Sharing out the kinetic energy in H₁₄¹³⁺ as an eclipsed hexagonal dumbbell

Nucleus 1 (charge 1) is at (0,0,0.3); nucleus 2 (charge 1) is at (0,0,−0.3); nuclei 3–8 (charge 1) are at height z = 0.6, 0.5 from the z axis, at azimuths 0°, 60°, …, 300°; nuclei 9–14 (charge 1) are at height z = −0.6, 0.5 from the z axis, at azimuths 0°, 60°, …, 300°. They are held fixed. An electron in ℝ³, at distances r₁, …, r₁₄ from them, has H = −½Δ − 1/r₁ − … − 1/r₁₄ in atomic units. How well do fragments of fewer than 14 nuclei bound its ground energy E from below?

Bounds are rounded outwards (lower ones down, upper ones up). Gaps, and the percentages of them closed, come from the printed bounds.

The point group D₆h makes the sites within {1,2} and {3–14} equivalent. The distances are
site | to 1,2 | to 3–14
1 | 0.6 | 0.583 (×6), 1.03 (×6)
3 | 0.583, 1.03 | 0.5 (×2), 0.866 (×2), 1, 1.2, 1.3 (×2), 1.48 (×2), 1.56

If H is an average of Hamiltonians with charges on fewer sites, E is at least the average of their ground energies, since H's ground state is a trial state for each of these fragments. If each fragment's weight is shared among its images under D₆h, it's enough to match the total charges 2 on {1,2} and 12 on {3–14}. Single atoms do best with charge 14 each and the weights 1/7 and 6/7, which gives E ≥ −98. For more sites, a search with linear programs picks weights, and charges in steps of 1. Beyond pairs it skips some sets of sites, favouring the most spread out. Pairs are certified in spheroidal coordinates, larger fragments by Birman–Schwinger.

With nearest-neighbour pairs:
−½Δ − 7/r₁ − 7/r₃ (sites 0.583 apart) ≥ −38.66, weight 2/7
−½Δ − 7/r₃ − 7/r₄ (sites 0.5 apart) ≥ −41.49, weight 5/7
The charges add up: (2/7)(7) = 2 on {1,2}; (2/7)(7) + (5/7)(14) = 12 on {3–14}. So E ≥ −(2/7)(38.66) − (5/7)(41.49) ≥ −40.69.

With all pairs:
−½Δ − 7/r₁ − 7/r₉ (sites 1.03 apart) ≥ −31.54, weight 2/7
−½Δ − 7/r₃ − 7/r₁₂ (sites 1.56 apart) ≥ −29.00, weight 5/7
The charges add up: (2/7)(7) = 2 on {1,2}; (2/7)(7) + (5/7)(14) = 12 on {3–14}. So E ≥ −(2/7)(31.54) − (5/7)(29.00) ≥ −29.73.

With triples:
−½Δ − 5/r₁ − 5/r₉ − 5/r₁₂ (sites 1.03, 1.03, 1 apart) ≥ −23.65, weight 2/5
−½Δ − 4/r₃ − 4/r₆ − 4/r₁₀ (sites 1, 1.3, 1.48 apart) ≥ −15.84, weight 1/3
−½Δ − 5/r₃ − 5/r₆ − 5/r₁₀ ≥ −22.00, weight 4/15
The charges add up: (2/5)(5) = 2 on {1,2}; (2/5)(10) + (1/3)(12) + (4/15)(15) = 12 on {3–14}. So E ≥ −(2/5)(23.65) − (1/3)(15.84) − (4/15)(22.00) ≥ −20.61.

With quadruples:
−½Δ − 3/r₁ − 3/r₂ − 3/r₃ − 3/r₁₂ (sites 0.6, 0.583, 1.03, 1.03, 0.583, 1.56 apart) ≥ −18.53, weight 1/3
−½Δ − 3/r₃ − 3/r₆ − 3/r₁₀ − 3/r₁₃ (sites 1, 1.3, 1.48, 1.48, 1.3, 1 apart) ≥ −13.33, weight 1/6
−½Δ − 4/r₃ − 4/r₆ − 4/r₁₀ − 4/r₁₃ ≥ −19.25, weight 1/2
The charges add up: (1/3)(6) = 2 on {1,2}; (1/3)(6) + (1/6)(12) + (1/2)(16) = 12 on {3–14}. So E ≥ −(1/3)(18.53) − (1/6)(13.33) − (1/2)(19.25) ≥ −18.03.

All 14 nuclei together, with 17 Sturmian shells each, give −16.4156 ≤ E ≤ −16.4132 in 4.1 s. Gaps are measured from −16.4132.
fragments | site sets tried | lower | gap/(−E) | previous gap closed | added time
atoms | 2 | −98 | 497% | – | –
nearest-neighbour pairs | 2 | −40.69 | 148% | 70% | 90 ms
all pairs | 10 | −29.73 | 81% | 45% | 0.6 s
triples | 8 | −20.61 | 26% | 68% | 11 s
quadruples | 10 | −18.03 | 9.9% | 61% | 14 s

By weight, the chosen pairs are 1.41 apart, against 1.01 over all 91 pairs. Searching again without one pair and its equivalents takes −29.73 to −30.32 for {1,9} and −29.92 for {3,12}. The pair bound lets each fragment choose its own state, with these uncertified moments:
state | ⟨−½Δ⟩ | ⟨1/r⟩ at 1,2 | ⟨1/r⟩ at 3–14
{1,9}, charges 7, 7 | 23.4 | 3.93 | 3.93
{3,12}, charges 7, 7 | 24.4 | – | 3.81
all 14 | 3.1 | 2.05 | 1.29
On average they pay 24.1 of kinetic energy for 53.8 of attraction, where the real state pays 3.1 for 19.5.